Quantum Max Cut on an octagonal prism, with weights

On 16 qubits, hᵢⱼ = (1 − SWAPᵢⱼ)/2 projects on a singlet. Bound the top eigenvalue λ of Σ w hᵢⱼ over the 24 edges:
w = 2 on 1–9, 2–10, 3–11, 4–12, 5–13, 6–14, 7–15, 8–16
w = 1 on 1–2, 1–8, 2–3, 3–4, 4–5, 5–6, 6–7, 7–8, 9–10, 9–16, 10–11, 11–12, 12–13, 13–14, 14–15, 15–16

Bounds are rounded outwards (lower ones down, upper ones up). Percentages come from the printed bounds, and the share of λ that the matching achieves is rounded down.

Any state's score bounds λ from below. A maximum cut, {1,3,5,7,10,12,14,16} | {2,4,6,8,9,11,13,15}, takes every edge, and scores 32/2 as a product state. Singlets on the matching 1–9, 2–10, 3–11, 4–12, 5–13, 6–14, 7–15, 8–16 leave 1/4 on the other edges, and score 16 + 16/4 = 20.

From above, a star of d edges has Σh ≤ (d+1)/2, so the positive parts of 2⟨h⟩ − 1 form a fractional matching. Its dual, yᵢ + yⱼ ≥ w with y = 2 on {2,6,9,12,15} and 1 on {3,5,8,11,13,16} (0 elsewhere), gives λ ≤ (32 + 16)/2 = 24.

Squares of Hermitian operators are nonnegative, and expand by h² = h and {hᵢⱼ, hᵢₖ} = (hᵢⱼ + hᵢₖ − hⱼₖ)/2. Images are under the 32 symmetries generated by (2 8)(3 7)(4 6)(10 16)(11 15)(12 14), (1 2 3 4 5 6 7 8)(9 10 11 12 13 14 15 16) and (1 9)(2 10)(3 11)(4 12)(5 13)(6 14)(7 15)(8 16).
  (9 − 3(h₁,₂ + h₁,₈) − 7h₁,₉)² = 81 − 30(h₁,₂ + h₁,₈) − 56h₁,₉ − 4.5h₂,₈ − 10.5(h₂,₉ + h₈,₉), weight 1, 16 images
  (10 − 3(h₁,₂ + h₁,₈) − 8h₁,₉)² = 100 − 34.5(h₁,₂ + h₁,₈) − 72h₁,₉ − 4.5h₂,₈ − 12(h₂,₉ + h₈,₉), weight 1, 16 images
The weighted sum is ≥ 0, with constant 16×81 + 16×100 = 2896. Dropping non-edges, each coefficient of −h should reach 129w:
  16 edges like 1–2: 2×30 + 2×34.5 = 129
  8 edges like 1–9: 2×56 + 2×72 = 256, short by 2 each
Since h ≤ 1, λ ≤ (2896 + 16)/129 < 22.5737.

Diagonalization certifies 21.7516 ≤ λ ≤ 21.7517. Measured from the lower end, the stars are 10% off and these squares 3.8%. At level k of a hierarchy, a semidefinite program finds the best sum of squares of degree-k polynomials in Paulis or swaps:
  Pauli level 1 (9 moments): λ ≤ 32.0001, 47% off
  swap level 1 (230 moments, 0.2 s): λ ≤ 21.8284, 0.35% off
  Pauli level 2 (230 moments, 0.5 s): λ ≤ 21.7736, 0.10% off

Uncertified ⟨h⟩ at swap level 1 (in brackets, the top eigenstate), for one edge of each symmetry class: 0.49 (0.47) on 1–2, 0.88 (0.89) on 1–9.

Total spin 8 scores 0. For each lower total spin S, the top eigenvalue, and its bound from swap level 1 with ⟨hS²⟩ = S(S+1)⟨h⟩ imposed:
  S = 7, irrep [15,1], dimension 16 − 1 = 15: 4; bound 4.278
  S = 6, irrep [14,2], dimension 120 − 16 = 104: 7.832; bound 8.481
  S = 5, irrep [13,3], dimension 560 − 120 = 440: 11.325; bound 12.341
  S = 4, irrep [12,4], dimension 1820 − 560 = 1260: 14.352; bound 15.637
  S = 3, irrep [11,5], dimension 4368 − 1820 = 2548: 16.865; bound 18.174
  S = 2, irrep [10,6], dimension 8008 − 4368 = 3640: 18.884; bound 20.010
  S = 1, irrep [9,7], dimension 11440 − 8008 = 3432: 20.467; bound 21.222
  S = 0, irrep [8,8], dimension 12870 − 11440 = 1430: 21.752; bound 21.829
Only S = 0 has a bound reaching λ.

By the printed squares alone, the matching achieves 20/22.5737 ≥ 88.5% of λ.